Landau levels with both Rashba and Dresselhaus coupling

An electron in the continuum plane has H = ½π² + 0.6(σ_xπ_y − σ_yπ_x) + 0.1(σ_xπ_x − σ_yπ_y) + ½σ_z, with π = p + ½(−y, x) for a field B = 1, Pauli matrices σ and ħ = m = e = 1. With n the Landau index, the parity (−1)ⁿσ_z is conserved. Enclose E, the second Landau level of parity +1.

Bounds, including intermediate ones, are rounded outwards (lower ones down, upper ones up). Relative gaps come from the printed numbers.

The state (n, σ_z) has energy (n + ½) + ½σ_z. The Rashba term joins (n, ↑) to (n + 1, ↓), with the squared element 2·1·0.6²(n + 1) = 0.72(n + 1). The Dresselhaus term joins (n, ↓) to (n + 1, ↑), with 0.02(n + 1). The sector is a chain with energies aᵢ and bonds bᵢ from i to i + 1:
i | n, spin | aᵢ | bᵢ²
0 | 0, ↑ | 1 | 0.72
1 | 1, ↓ | 1 | 0.04
2 | 2, ↑ | 3 | 2.16
3 | 3, ↓ | 3 | 0.08
4 | 4, ↑ | 5 | 3.6
5 | 5, ↓ | 5 | 0.12
6 | 6, ↑ | 7 | 5.04
7 | 7, ↓ | 7 | 0.16
8 | 8, ↑ | 9 | 6.48
9 | 9, ↓ | 9 | 0.2

Cutting the chain gives upper bounds. For lower bounds, Cauchy–Schwarz trades each bond b of the tail for shifts −w and −b²/w of its two sites. If the tail then stays above ε, there are at most as many levels below ε as negative pivots dᵢ = aᵢ − ε − bᵢ²/dᵢ₊₁.

Keep 4 sites, with w alternating between 0.034 and 1.1 from b₃ on. Site 4 becomes 5 − 1.1 − 0.08/0.034 ≥ 1.547, and site 5 becomes 5 − 0.034 − 3.6/1.1 ≥ 1.693. Every two sites these rise by 0.82 and 0.69. At ε = 1.492:
  d₃ = 1.508 − 0.034 ≈ 1.474
  d₂ = 1.508 − 2.16/1.474 ≈ 0.0426
  d₁ = −0.492 − 0.04/0.0426 ≈ −1.431
  d₀ = −0.492 + 0.72/1.431 ≈ 0.011
With one negative pivot, E ≥ 1.492. The plain cut at ε = 1.509 has
  d₃ = 1.491
  d₂ = 1.491 − 2.16/1.491 ≈ 0.04231
  d₁ = −0.509 − 0.04/0.04231 ≈ −1.454
  d₀ = −0.509 + 0.72/1.454 ≈ −0.014
With two negative pivots, E ≤ 1.509.

Keep 8 sites, with w alternating between 0.025 and 0.87 from b₇ on. Site 8 becomes 9 − 0.87 − 0.16/0.025 ≥ 1.730000000, and site 9 becomes 9 − 0.025 − 6.48/0.87 ≥ 1.526724137. Every two sites these rise by 0.40 and 0.34. At ε = 1.493411602:
  d₇ = 5.506588398 − 0.025 ≈ 5.481588398
  d₆ = 5.506588398 − 5.04/5.481588398 ≈ 4.587146872
  d₅ = 3.506588398 − 0.12/4.587146872 ≈ 3.4804283462
  d₄ = 3.506588398 − 3.6/3.4804283462 ≈ 2.4722329561
  d₃ = 1.506588398 − 0.08/2.4722329561 ≈ 1.474228987936
  d₂ = 1.506588398 − 2.16/1.474228987936 ≈ 0.04141574323
  d₁ = −0.493411602 − 0.04/0.04141574323 ≈ −1.459227905
  d₀ = −0.493411602 + 0.72/1.459227905 ≈ 0.000000015
With one negative pivot, E ≥ 1.493411602. The plain cut at ε = 1.493411646 has
  d₇ = 5.506588354
  d₆ = 5.506588354 − 5.04/5.5065884 ≈ 4.5913211
  d₅ = 3.506588354 − 0.12/4.5913211 ≈ 3.480452086
  d₄ = 3.506588354 − 3.6/3.480452086 ≈ 2.472239967
  d₃ = 1.506588354 − 0.08/2.472239967 ≈ 1.4742290357
  d₂ = 1.506588354 − 2.16/1.4742290357 ≈ 0.0414157467
  d₁ = −0.493411646 − 0.04/0.0414157467 ≈ −1.459227868
  d₀ = −0.493411646 + 0.72/1.459227868 ≈ −0.000000017
With two negative pivots, E ≤ 1.493411646.

In exact arithmetic, with gaps relative to the cyclotron energy 1:
sites | first w | lower | upper | relative gap | seconds
2 | 0.23 | 1.32 | 1.85 | 0.53 | 0.03
3 | 1.5 | 1.46 | 1.84 | 0.38 | 0.03
4 | 0.034 | 1.492 | 1.509 | 0.017 | 0.03
5 | 1.1 | 1.4930 | 1.4978 | 0.0048 | 0.04
6 | 0.027 | 1.493410 | 1.493458 | 4.8e-5 | 0.03
8 | 0.025 | 1.493411602 | 1.493411646 | 4.4e-8 | 0.03

The eigenstate's weights on sites 0 to 7 are about 0.0581, 0.0196, 0.4586, 0.4558, 0.0060, 0.0018, 1.0e-5 and 1.7e-6 (uncertified). They give ⟨σ_z⟩ ≈ 0.046.

The first three levels of each parity:
parity | level | lower | upper
+1 | 1 | 0.14188 | 0.14189
+1 | 2 | 1.49341 | 1.49342
+1 | 3 | 1.87213 | 1.87214
−1 | 1 | −0.01546 | −0.01545
−1 | 2 | 0.79916 | 0.79917
−1 | 3 | 2.27740 | 2.27741
The ground level has parity −1, and the first gap lies between 0.15733 and 0.15735, against 1 without spin–orbit coupling.